Six quantum particles joined as a network of 8 bonds: bounds from springs

Six distinguishable particles of mass 1 move in the one-dimensional continuum at zero total momentum. They are bonded along 12, 13, 14, 15, 24, 26, 34, 36, and H = Σpᵢ²/2mᵢ + Σ_bonds v(r), with ħ = 1. Bound the ground-state energy E for v = ln r and v = r.

Bounds are rounded outwards (lower ones down, upper ones up), and the constants in their formulas in the safe direction. Percentages come from the printed numbers.

If the kinetic energy is at least Σap², with each p conjugate to its bond, then E is at least the sum of the lowest levels e(a) of ap² + v. The naive split divides each particle's 1/2m equally among its bonds. Any springs kr²/2 on the bonds give a split that wastes nothing: if their ground state has ⟨r²⟩ = (1/2)D on a bond, then a = kD²/2 and p = Σₗ⟨rₗ·r⟩pₗ/⟨r²⟩ (optimized Hall–Post). In the tables D, a and e are rounded down in turn, and sums count each bond of a row. For k = 1 the normal modes' z = ω² solve (z − 3)(z⁴ − 13z³ + 57z² − 95z + 48) = 0, and are 0.893, 2.21, 3, 4.53, 5.37, so Σω = ΣD ≈ 8.609.
bonds | naive a | D | a
12, 13 | 1/8 + 1/6 = 7/24 | 1.003074 | 0.503078
14 | 1/8 + 1/6 = 7/24 | 0.975541 | 0.475840
15 | 1/8 + 1/2 = 5/8 | 1.305589 | 0.852281
24, 34 | 1/6 + 1/6 = 1/3 | 1.029159 | 0.529584
26, 36 | 1/6 + 1/4 = 5/12 | 1.131637 | 0.640301

For v = ln r, scaling gives e(a) ≥ −0.529838 + (ln a)/2. The best springs obey k ∝ 1/D, solved by iteration (0.04 s) and rounded.
bond | naive e | e at k = 1 | tuned k | D | a | e
12 (×2) | −1.1460 | −0.8734 | 0.96 | 1.04035 | 0.51951 | −0.8573
14 | −1.1460 | −0.9012 | 1 | 0.99604 | 0.49604 | −0.8804
15 | −0.7649 | −0.6098 | 0.6 | 1.65588 | 0.82258 | −0.6275
24 (×2) | −1.0792 | −0.8477 | 0.93 | 1.06773 | 0.53012 | −0.8472
26 (×2) | −0.9676 | −0.7528 | 0.8 | 1.24541 | 0.62041 | −0.7686
Summing over bonds gives E ≥ −8.2965 (naive), −6.4588 (k = 1) and −6.4541 (tuned k). Parabolas α + 4.03 kr²/2 that touch v lie above it, so envelope theory gives Σα + (1/2)Σω ≤ −8.9831 + 3.9829 × √4.03, and E ≤ −0.9874. A Gaussian with variances sD has ⟨H⟩ ≤ 0.99572/s + 4 ln s − 4.5066, so E ≤ −6.0689 at s = 0.249. Write it as exp(−ρ²/4s). Any function of this hyperradius ρ sees at most −0.79658∇² + 8 ln ρ − 10.091 in 5 dimensions, the operator that reproduces those terms, so E ≤ −6.1893. A sum of 50 Gaussians reaches −6.3106 (11 s).
Thus −6.4541 ≤ E ≤ −6.3106. Relative to ⟨T⟩ = 4, the three splits fall short by 50%, 3.7% and 3.6%, and the envelope misses by 133%. Tuning the springs closes 3% of the gap left at k = 1.

For v = r, scaling gives e(a) ≥ 1.01879 a^(1/3). The best springs obey k ∝ 1/√D, solved by iteration (0.04 s) and rounded.
bond | naive e | e at k = 1 | tuned k | D | a | e
12 (×2) | 0.6756 | 0.810270 | 0.98 | 1.019406 | 0.509202 | 0.813544
14 | 0.6756 | 0.795374 | 1 | 0.984280 | 0.484403 | 0.800117
15 | 0.8710 | 0.965929 | 0.83 | 1.424188 | 0.841749 | 0.961934
24 (×2) | 0.7063 | 0.824257 | 0.97 | 1.045584 | 0.530224 | 0.824589
26 (×2) | 0.7609 | 0.878104 | 0.91 | 1.178573 | 0.632010 | 0.874297
Summing over bonds gives E ≥ 5.8322 (naive), 6.786565 (k = 1) and 6.786911 (tuned k). Parabolas α + 1.61 kr²/2 that touch v lie above it, so envelope theory gives Σα + (1/2)Σω ≤ 2.6414 + 4.1690 × √1.61, and E ≤ 7.9313. A Gaussian with variances sD has ⟨H⟩ ≤ 1.0423/s + 6.7191 √s, so E ≤ 6.8230 at s = 0.458. Functions of its hyperradius see at most −0.83384∇² + 3.1580 ρ in 5 dimensions, so E ≤ 6.8099. A sum of 50 Gaussians reaches 6.7995 (12 s).
Thus 6.786911 ≤ E ≤ 6.7995. Relative to the best upper bound, the three splits fall short by 14%, 0.19% and 0.19%, and the envelope misses by 17%. Tuning the springs closes 3% of the gap left at k = 1.